Anisotropic Rabi model: lowest level of a sector

A doublet (σz = ±1, σ₊ = σ₋† = |↑⟩⟨↓|) couples to an untruncated oscillator a. In units of a's quantum,
H = a†a + 1.5σz + 0.6(aσ₊ + a†σ₋) + 0.8(a†σ₊ + aσ₋).
Enclose the lowest energy E among the states that H connects to |0,↓⟩ (no quanta).

Bounds are rounded outwards (lower ones down, upper ones up). Gaps, misses and percentage errors come from the printed numbers.

aσ₊ annihilates |0,↓⟩, and a†σ₊ and a†σ₋ alternately generate |0,↓⟩, |1,↑⟩, |2,↓⟩, |3,↑⟩, |4,↓⟩, …. In this chain d(n) = ⟨n|H|n⟩ and β(n) = ⟨n−1|H|n⟩², counting sites from 0.
|2j,↓⟩: d(2j) = 2j − 1.5, β(2j) = 0.36(2j).
|2j+1,↑⟩: d(2j+1) = (2j+1) + 1.5 = 2j + 2.5, β(2j+1) = 0.64(2j+1).
Thus d = −1.5, 2.5, 0.5, 4.5, 2.5, 6.5, 4.5, 8.5, … and β = 0, 0.64, 0.72, 1.92, 1.44, 3.2, 2.16, 4.48, ….

For any weight q > 0, a link can lower the energy by at most qψ(n)² + (β/q)ψ(n−1)², by a completed square. So H ≥ diag R, with R(n) = d(n) − q(n) − β(n+1)/q(n+1) and q(0) = 0. The weights q(2j) = 2j and q(2j+1) = 2j+1 give
R(2j) = 2j − 1.5 − 2j − 0.64 = −2.14,
R(2j+1) = 2j + 2.5 − (2j+1) − 0.36 = 1.14.
So R = −2.14, 1.14, −2.14, 1.14, −2.14, … and E ≥ R(0) = −2.14.

Now keep sites 0 to 3 exact. For the tail, q(2j) = 0.64(2j) and q(2j+1) = 0.8(2j+1) give
R(2j) = 2j − 1.5 − 0.64(2j) − 0.8 = 0.72j − 2.3,
R(2j+1) = 2j + 2.5 − 0.8(2j+1) − 0.5625 = 0.4j + 1.1375.
Beyond site 3, R(n) ≥ R(4) = −0.86 ≥ x = −1.6697, so there the pivots of H − x, eliminated inwards by p(n) = d(n) − x − β(n+1)/p(n+1), are at least q(n). From q(4) = 2.56, rounding down:
p(3): 6.1697 − 1.44/2.56 → 5.6072
p(2): 2.1697 − 1.92/5.6072 → 1.8272
p(1): 4.1697 − 0.72/1.8272 → 3.7756
p(0): 0.1697 − 0.64/3.7756 → 0.0001
All are positive, so E ≥ −1.6697. The state ψ = (100, −21, 10, −2) has Σψ² = 10545 and Σdψ² = −15000 + 1102.5 + 50 + 18 = −13829.5, and the links subtract 2(2100√0.64 + 210√0.72 + 20√1.92) ≥ 3771.8, so ⟨H⟩ ≤ (−13829.5 − 3771.8)/10545 ≤ −1.6691.

The coupling lowers the level by S = d(0) − E ≈ 0.169. Each row is a separate certificate, whose pivots keep more digits than the worked ones.
last site kept | lower (pivots) | upper (chain cut there) | gap/S | time
1 | −1.678 | −1.654 | 0.14 | 3 ms
2 | −1.6753 | −1.6669 | 0.050 | 3 ms
3 | −1.66952 | −1.66923 | 0.0017 | 3 ms
4 | −1.669443 | −1.669400 | 2.5e-4 | 3 ms
6 | −1.66941961 | −1.66941945 | 9.5e-7 | 4 ms
7 | −1.6694195372 | −1.6694195323 | 2.9e-8 | 5 ms

The bound −2.14 misses by 278% of S, of which 30% is ⟨R⟩ − R(0) and 70% the dropped squares. Uncertified, ⟨a†a⟩ ≈ 0.0624 and ⟨σz⟩ ≈ −0.914.

Second-order perturbation theory about site 0 gives −1.5 − 0.64/4 ≈ −1.6600, which is too high by 5.6% of S. Fourth order adds (0.64/4²)(0.64/4 − 0.72/2) ≈ −0.0080, and the sum, −1.6680, is too high by 0.84% of S. Without the odd links (rotating-wave approximation) the lowest level is the unpaired |0,↓⟩, at −1.5, which is too high by 100% of S.

With the couplings scaled by λ, new round weights, and the miss and S taken from each row's upper bound:
λ | bound from the least R | E | its miss/S
0.25 | −1.5400 | [−1.5101, −1.5100] | 300%
0.5 | −1.6600 | [−1.5406, −1.5405] | 295%
1.5 | −2.940 | [−1.921, −1.920] | 243%
2 | −4.060 | [−2.406, −2.405] | 183%
3 | −7.26 | [−4.57, −4.56] | 88%